Bottom of the lowest band, from local energies, in a rectangular lattice with plane group pg

A particle in the infinite continuum has H = −∇² + V, where

V = −2.5 C₁ + 2.5 C₂ − 0.6 C₃
C₁ = cos x
C₂ = sin x sin y
C₃ = sin 2y

The coordinates are the phases bᵢ·r of the cell's reciprocal basis, so ∇² = ∂x² + 1.5∂y², with energies in units of ħ²b₁²/2m. Reciprocal vectors G = (h, j) have integer entries, and |G|² = h² + 1.5j². Bound the least energy E₀, which is measured from V's mean.

Bounds are rounded outwards (lower ones down, upper ones up). Percentages come from the printed numbers.

Term by term V ≥ −(2.5×1 + 2.5×1 + 0.6×1) = −5.6, and subdividing the cell proves V ≥ v = −3.84. To improve on E₀ ≥ −3.84, write H = (∇ + ∇S)†·(∇ + ∇S) + ε, with S real and periodic. Here ε = V + ∇²S − |∇S|² is the local energy of exp(−S). The first term is nonnegative and annihilates exp(−S), so min ε ≤ E₀ ≤ max ε (Barta).

Build S from C₁, C₂ and C₃. Each symmetrized wave C below has −∇²C = tC, so its coefficient in ∇Cᵢ·∇Cⱼ is that in CᵢCⱼ times (tᵢ + tⱼ − t)/2.

wave | t | size at most
C₁ | 1 | 1
C₂ | 2.5 | 1
C₃ | 6 | 1
C₄ = sin x cos y | 2.5 | 1
C₅ = cos 2x | 4 | 1
C₆ = sin 2x sin y | 5.5 | 1
C₇ = cos 2y | 6 | 1
C₈ = cos x sin 2y | 7 | 1
C₉ = cos 2x cos 2y | 10 | 1
C₁₀ = sin x cos 3y | 14.5 | 1
C₁₁ = cos 4y | 24 | 1

C₁² = 1/2 + (1/2) C₅, so |∇C₁|² = 1/2 − (1/2) C₅
C₁C₂ = (1/2) C₆, so ∇C₁·∇C₂ = −(1/2) C₆
C₁C₃ = C₈, so ∇C₁·∇C₃ = 0
C₂² = 1/4 − (1/4) C₅ − (1/4) C₇ + (1/4) C₉, so |∇C₂|² = 5/8 − (1/8) C₅ + (1/8) C₇ − (5/8) C₉
C₂C₃ = (1/2) C₄ − (1/2) C₁₀, so ∇C₂·∇C₃ = (3/2) C₄ + (3/2) C₁₀
C₃² = 1/2 − (1/2) C₁₁, so |∇C₃|² = 3 + 3 C₁₁

For S = s₁C₁ + s₂C₂ + s₃C₃, ε has mean −0.5 s₁² − 0.625 s₂² − 3 s₃², and its terms include C₁ times −2.5 − s₁, C₂ times 2.5 − 2.5 s₂ and C₃ times −0.6 − 6 s₃.

The coefficients −2.5, 1 and −0.1 would make ∇²S cancel V. Tuned for a term-by-term estimate, S = −0.22 C₁ + 0.56 C₂ − 0.1 C₃ gives
ε = −0.2502 − 2.28 C₁ + 1.1 C₂ + 0.168 C₄ + 0.0634 C₅ − 0.1232 C₆ − 0.0392 C₇ + 0.196 C₉ + 0.168 C₁₀ − 0.03 C₁₁.
The waves add up to at most 4.168 in size, so E₀ ≥ −4.42, which is no better than v.

Tuned for the true minimum, S = −0.8 C₁ + 0.55 C₂ − 0.092 C₃ gives
ε = −0.5344545 − 1.7 C₁ + 1.125 C₂ − 0.048 C₃ + 0.1518 C₄ + 0.3578125 C₅ − 0.44 C₆ − 0.0378125 C₇ + 0.1890625 C₉ + 0.1518 C₁₀ − 0.025392 C₁₁.
At (0, π/2), ε ≈ −2.05, and subdivision proves −2.10 ≤ ε ≤ 2.1 everywhere.

Since min ε is concave in S, it can be maximized numerically, and then proved by subdivision. The listed waves join S in order of their terms' sizes in the last ε above. The shortfall is measured from the upper end of −1.7665 ≤ E₀ ≤ −1.7664, which Ritz's method and a Schur complement give in 421 fully symmetric functions (the ground state is positive, so it has that symmetry).

waves in S | rounded coefficients of C₁, C₂, C₃ | E₀ ≥ | relative shortfall | time
C₁, C₂ and C₃ | −0.80, 0.55, −0.092 | −2.099 | 19% | 40 ms
+ C₅, C₆ | −1.0, 0.55, −0.09 | −2.040 | 15% | 56 ms
+ C₄, C₉, C₁₀ | −1.1, 0.71, −0.10 | −1.846 | 4.5% | 68 ms
+ C₇, C₈, C₁₁ | −1.1, 0.72, −0.09 | −1.829 | 3.5% | 0.1 s
+ 11 more from the previous row's ε | −1.2, 0.76, −0.09 | −1.793 | 1.5% | 0.3 s
+ 22 more from the previous row's ε | −1.3, 0.80, −0.09 | −1.777 | 0.60% | 1.1 s

Add one wave to C₁, C₂ and C₃ and optimize again, for six of the eight others. C₄ with a rounded coefficient of 0.041 gives E₀ ≥ −2.038 (removing 18% of the shortfall), C₅ with 0.044 gives −2.041 (17%), C₆ with 0.023 gives −2.082 (5.1%), C₇ with −0.0097 gives −2.078 (6.3%), C₉ with 0.015 gives −2.072 (8.1%) and C₁₀ with 0.011 gives −2.024 (23%).

Second-order perturbation theory gives −2.5²×(1/2)/1 − 2.5²×(1/4)/2.5 − 0.6²×(1/2)/6 ≈ −3.780, which is provably too low, by about 114% of |E₀|.